Ground-state bootstrap of an anharmonic well in a magnetic field

A spinless particle of unit mass and charge moves in ℝ², with ħ = 1, in a uniform field B = 2 across the plane. H = ½(p − A)² + V, with A = ½B(−y, x) and
  V = 2(x² + y²) + 0.1(x² + y²)² + 3x²y² − 0.5x + x².
Bound the ground energy E₀ on both sides.

Bounds, including those on V and trial energies, are rounded outwards (lower ones down, upper ones up). Widths, growth factors and percentages come from the printed numbers, and keep two significant digits.

Expanded,
  H = 0.5p_x² + 0.5p_y² − xp_y + yp_x + 0.1x⁴ + 3.2x²y² + 0.1y⁴ + 3.5x² + 2.5y² − 0.5x.
Means are averaged over the symmetry y → −y with complex conjugation. The equations of motion are
  i[H, x] = p_x + y
  i[H, y] = p_y − x
  i[H, p_x] = p_y − 0.4x³ − 6.4xy² − 7x + 0.5
  i[H, p_y] = −p_x − 6.4x²y − 0.4y³ − 5y
and stationarity gives
  O = y: ⟨p_y⟩ − ⟨x⟩ = 0
  O = p_x: ⟨p_y⟩ − 0.4⟨x³⟩ − 6.4⟨xy²⟩ − 7⟨x⟩ + 0.5 = 0
  O = xy: ⟨xp_y⟩ + ⟨yp_x⟩ − ⟨x²⟩ + ⟨y²⟩ = 0
  O = xp_x: ⟨p_x²⟩ + ⟨xp_y⟩ + ⟨yp_x⟩ − 0.4⟨x⁴⟩ − 6.4⟨x²y²⟩ − 7⟨x²⟩ + 0.5⟨x⟩ = 0
  O = yp_y: ⟨p_y²⟩ − ⟨xp_y⟩ − ⟨yp_x⟩ − 6.4⟨x²y²⟩ − 0.4⟨y⁴⟩ − 5⟨y²⟩ = 0
No operator lowers the ground energy, so ⟨O†[H, O]⟩ ≥ 0:
  O = x − iy: −⟨xp_y⟩ + ⟨yp_x⟩ + ⟨x²⟩ + ⟨y²⟩ + 1 ≥ 0
  O = p_x + ip_y: −⟨p_x²⟩ − ⟨p_y²⟩ + 0.4⟨x³p_y⟩ − 6.4⟨x²yp_x⟩ + 6.4⟨xy²p_y⟩ − 0.4⟨y³p_x⟩ + 7⟨xp_y⟩ − 5⟨yp_x⟩ − 0.5⟨p_y⟩ + 3.8⟨x²⟩ + 3.8⟨y²⟩ + 6 ≥ 0
  O = p_x − ip_y: ⟨p_x²⟩ + ⟨p_y²⟩ − 0.4⟨x³p_y⟩ + 6.4⟨x²yp_x⟩ − 6.4⟨xy²p_y⟩ + 0.4⟨y³p_x⟩ − 7⟨xp_y⟩ + 5⟨yp_x⟩ + 0.5⟨p_y⟩ + 3.8⟨x²⟩ + 3.8⟨y²⟩ + 6 ≥ 0
  O = p_x − ix: −⟨p_x²⟩ + ⟨xp_y⟩ − ⟨yp_x⟩ − 0.4⟨x⁴⟩ − 6.4⟨x²y²⟩ − 6.4⟨x²⟩ + 3.2⟨y²⟩ + 0.5⟨x⟩ + 4 ≥ 0
  O = p_y − iy: −⟨p_y²⟩ + ⟨xp_y⟩ − ⟨yp_x⟩ − 6.4⟨x²y²⟩ − 0.4⟨y⁴⟩ + 3.2⟨x²⟩ − 4.4⟨y²⟩ + 3 ≥ 0
Products of x and p are Weyl-ordered.

The lowest Landau level and V ≥ −0.021, which a sum of squares proves, give E₀ ≥ 0.979. With mixed moments, H equals 2.43 + v†Gv, where the positive pivots of G's Gaussian elimination show that it is a sum of squares:
  v = (p_y, ip_x, y², ixy, x², iy, x, 1), G = [0.5, −0.202, 0, −0.0874, 0, −1.131, −0.5, 0; −0.202, 0.5, 0.00493, 0, 0.00481, 0.5, 1.336, −0.07611; 0, 0.00493, 0.1, −0.0004, 0.09364, 0.0005, 0.0011, −0.0401; −0.0874, 0, −0.0004, 3.01272, −0.0004, −0.0011, −0.008, 0.0064; 0, 0.00481, 0.09364, −0.0004, 0.1, 0.0005, 0, −0.03981; −1.131, 0.5, 0.0005, −0.0011, 0.0005, 2.5802, 1.248, −0.0078; −0.5, 1.336, 0.0011, −0.008, 0, 1.248, 3.57962, −0.20149; 0, −0.07611, −0.0401, 0.0064, −0.03981, −0.0078, −0.20149, 0.037], pivots ≈ 0.50, 0.42, 0.10, 3.0, 0.012, 0.0047, 0.0043, 0.0074
So E₀ ≥ 2.43.

By themselves, squares O†O with O above weight 2 add nothing, since their leading terms can't cancel. They count in the rows that impose both ⟨O†O⟩ ≥ 0 and ⟨O†[H, O]⟩ ≥ 0. The weights are 1 for x and y and 2 for each momentum. The table has the least and greatest ⟨H⟩ that the constraints allow, for all O up to a weight, from exactly checked semidefinite duals. The width between them is relative to E₀ − min V ≈ 2.58.

constraints | free moments | lower | upper | width | seconds
squares only | 16 | 2.43 | none | — | 0.02
both, weight 2 | 13 | 2.43 | 2.75 | 0.12 | 0.04
both, weight 3 | 27 | 2.56203 | 2.5680 | 0.0023 | 0.1
both, weight 4 | 43 | 2.56231003 | 2.562324 | 5.4×10⁻⁶ | 0.5
both, weight 5 | 70 | 2.56231079 | 2.56231080 | 3.9×10⁻⁹ | 3

A trial state with 46 oscillator states a mode gives E₀ ≤ 2.56231080. With constraints left out at weight 3, each bound's distance from the opposite end of the best interval, [2.56231079, 2.56231080], grows by the factor in brackets:

restriction | lower | upper
momenta appear in no product | 2.5603 (×7.2) | 2.75 (×33)
no O above weight 2 mixes variables | 2.45 (×400) | 2.69 (×22)
⟨O†[H, O]⟩ ≥ 0 only to weight 2, stationarity kept | 2.43 (×470) | 2.75 (×33)
⟨O†O⟩ only to weight 2 | 2.43 (×470) | 2.75 (×33)

With ⟨H⟩ at most the trial state's energy, the constraints bound other means, beside uncertified values.

mean of | certified at weight 3 | an optimum with squares only
L = xp_y − yp_x | [0.00806, 0.00858] | 0.0081
x² + y² | [0.37795, 0.37843] | 0.41
x | [0.06748, 0.06828] | 0.065
x² − y² | [−0.02707, −0.02688] | −0.035
(x² + y²)² | [0.2808, 0.2828] | 0.17

The trial states (x + iy)ᵐ exp(−(x² + y²)/4v) have energies
  m = 0: 0.25/v + 6v + 3.8v² ≤ 2.593 at v = 0.18
  m = 1: 0.5/v − 1 + 12v + 11.4v² ≤ 4.308 at v = 0.18
At B = 0, weight 3 and a trial state put the ground energy in [2.37077, 2.37115], so the diamagnetic shift is in [0.191160, 0.191541]. Keeping the zero-field state adds B²⟨x² + y²⟩/8 ≈ 0.2019, which is 5.4% above the shift's upper bound. In other fields, at weight 3:

B | E₀ | ⟨xp_y − yp_x⟩
1 | [2.4198, 2.4263] | [0.0034, 0.0058]
3 | [2.7847, 2.7900] | [0.0112, 0.0146]
4 | [3.0721, 3.0765] | [0.0148, 0.0187]